Confining the equilibrium size of ³A₁′ in two electrons on four charges 3/4 (centred triangle)

Two electrons move in the continuum around fixed point charges: X(2), X(3) and X(4) form an equilateral triangle, at a distance R from X(1) at its centre. In atomic units Ĥ = h₁ + h₂ + 1/r₁₂ + C/R, with h = −∇²/2 − (3/4)/r_X(1) − (3/4)/r_X(2) − (3/4)/r_X(3) − (3/4)/r_X(4). Here C/R is the centres' exact repulsion, so C is 3·(9/16)/1 + 3·(9/16)/1.732 ≈ 2.662. The point group is D3h, with X(1) at (0, 0, 0)R, X(2) at (1.00, 0, 0)R, X(3) at (−0.50, 0.87, 0)R and X(4) at (−0.50, −0.87, 0)R. E(R) is the lowest level in ³A₁′ (totally symmetric). Where is its minimum, with the shape held fixed?

Bounds are rounded outwards (lower ones down, upper ones up), C is rounded down in the bound for small R, and each chord's constant term comes from its rounded slope. Gaps and percentages come from the printed numbers, and the gaps are rounded up.

At each size, h is replaced by certified lower bounds on its levels, and 1/r₁₂ by the smaller (Q r₁₂ Q)⁻¹ on a set Q of orbital pairs. That is Bazley's lower bound on E, and it also gives a ρ below the next level. A normalized ψ of K correlated Gaussians gives the upper bound λ, with residual r = (Ĥ − λ)ψ. For a shift c that makes Ĥ + c positive, (Ĥ − E)(Ĥ − ρ)/(Ĥ + c) ≥ 0. This weighted form of Temple's inequality puts E within the gap μ(ρ + c)/(ρ − λ) of λ, for a certified μ ≥ ⟨r|(Ĥ + c)⁻¹|r⟩, rounded up far enough to cover the rounding of λ. An uncertified scan with a small basis locates the well and guides the choice of sizes. At R = 6, where ρ = −0.430 and c = 2.147:

K | λ | weighted gap
8 | −0.5917 | 0.00412·1.717/0.1617 ≤ 0.0438
16 | −0.59340 | 0.000912·1.717/0.16340 ≤ 0.00959
32 | −0.59375 | 0.000148·1.717/0.16375 ≤ 0.00156
64 | −0.593813 | 1.37×10⁻⁵·1.717/0.163813 ≤ 0.000144
128 | −0.5938181 | 1.37×10⁻⁶·1.717/0.1638181 ≤ 0.0000144

The well's lowest upper bound is U = −0.5938181, at R = 6. Other sizes, each with its own c, can do with fewer Gaussians where they lie well above that:

R | Bazley | ρ | K | λ | weighted gap | best lower bound L | seconds
1.3 | −0.1376 | 0.035 | 8 | −0.1325 | 0.00593·3.288/0.1675 ≤ 0.1165 | −0.1376 | 14
3 | −0.5220 | −0.377 | 16 | −0.5144 | 0.00305·1.766/0.1374 ≤ 0.0393 | −0.5220 | 15
4.5 | −0.5874 | −0.431 | 64 | −0.583471 | 2.40×10⁻⁵·1.648/0.152471 ≤ 0.000260 | −0.583731 | 25
5.3 | −0.5953 | −0.430 | 128 | −0.5922099 | 1.70×10⁻⁶·1.678/0.1622099 ≤ 0.0000176 | −0.5922275 | 53
5.65 | −0.5962 | −0.430 | 128 | −0.5934681 | 1.63×10⁻⁶·1.689/0.1634681 ≤ 0.0000169 | −0.5934850 | 54
5.82 | −0.5963 | −0.431 | 128 | −0.5937309 | 1.34×10⁻⁶·1.702/0.1627309 ≤ 0.0000141 | −0.5937450 | 57
5.9 | −0.5963 | −0.430 | 128 | −0.5937917 | 1.26×10⁻⁶·1.709/0.1637917 ≤ 0.0000132 | −0.5938049 | 58
6 | −0.5962 | −0.430 | 128 | −0.5938181 | 1.37×10⁻⁶·1.717/0.1638181 ≤ 0.0000144 | −0.5938325 | 63
6.1 | −0.5962 | −0.430 | 128 | −0.5937955 | 1.20×10⁻⁶·1.704/0.1637955 ≤ 0.0000125 | −0.5938080 | 56
6.17 | −0.5964 | −0.431 | 128 | −0.5937533 | 1.20×10⁻⁶·1.708/0.1627533 ≤ 0.0000126 | −0.5937659 | 56
6.33 | −0.5963 | −0.430 | 128 | −0.5935861 | 1.27×10⁻⁶·1.72/0.1635861 ≤ 0.0000134 | −0.5935995 | 57
6.65 | −0.5954 | −0.429 | 128 | −0.5930178 | 1.06×10⁻⁶·1.741/0.1640178 ≤ 0.0000113 | −0.5930291 | 56
7.3 | −0.5950 | −0.430 | 64 | −0.591291 | 9.36×10⁻⁶·1.776/0.161291 ≤ 0.000104 | −0.591395 | 24
8.5 | −0.5903 | −0.404 | 32 | −0.587590 | 6.67×10⁻⁵·1.853/0.183590 ≤ 0.000674 | −0.588264 | 39
10.5 | −0.5865 | −0.403 | 32 | −0.582569 | 3.68×10⁻⁵·1.914/0.179569 ≤ 0.000393 | −0.582962 | 17
13.5 | −0.5798 | −0.394 | 32 | −0.577855 | 2.23×10⁻⁵·1.979/0.183855 ≤ 0.000241 | −0.578096 | 41

Scaling lengths by R turns R²Ĥ into a kinetic energy plus R times a fixed potential, so R²E is concave and lies above its chords. Between sizes a and b, R²(E − U) is therefore at least its own chord less |U|(R − a)(b − R). Give each size with L > U the reach w = R√((L − U)/|U|), rounded down. By Cauchy–Schwarz, E stays above U between two sizes whose reaches add up to more than the step between them:

R | L − U | w | w + next w, against the step
1.3 | 0.4562181 | 1.13 | 2.17 > 1.7
3 | 0.0718181 | 1.04 | 1.626 > 1.5
4.5 | 0.0100871 | 0.586 | 0.86 > 0.8
5.3 | 0.0015906 | 0.274 | 0.407 > 0.35
5.65 | 0.0003331 | 0.133 | 0.1975 > 0.17
5.82 | 0.0000731 | 0.0645 | 0.0923 > 0.08
5.9 | 0.0000132 | 0.0278 | —
6 | −0.0000144 | no reach | —
6.1 | 0.0000101 | 0.0251 | 0.0829 > 0.07
6.17 | 0.0000522 | 0.0578 | 0.1788 > 0.16
6.33 | 0.0002186 | 0.121 | 0.363 > 0.32
6.65 | 0.0007890 | 0.242 | 0.708 > 0.65
7.3 | 0.0024231 | 0.466 | 1.288 > 1.2
8.5 | 0.0055541 | 0.822 | 2.232 > 2
10.5 | 0.0108561 | 1.41 | 3.6 > 3
13.5 | 0.0157221 | 2.19 | —

For small R, uniting the centres and dropping the electrons' repulsion (1s 2s, charge 3) gives E ≥ −5.625 + 2.6617/R, which is at least −0.31 up to R = 0.5. Its reach there is 0.345, and 1.475 > 0.8 joins it to R = 1.3. Over R ≤ 13.5, then, E is lowest between R = 5.9 and 6.1 (±1.7%), which proves a local minimum. The chords there, rounded down to R²E ≥ 21.0793163 − 7.0762144R and 21.6795708 − 7.1762568R, keep E above −0.593862 and −0.593862, so that minimum is in [−0.593862, −0.5938181]. Reaching R = 13.5 from there costs at least 0.0157221. The minimum is between 0.0313181 and 0.031362 below separated centres with one 1s electron on a charge 3/4 and one 1s electron on another charge 3/4 (−9/32 − 9/32 = −0.5625), a depth known to ±0.070%. Other ways of breaking up, or of changing shape, may lie lower. Bazley's bounds alone first exceed U at R = 4.5 and 8.5, going outwards.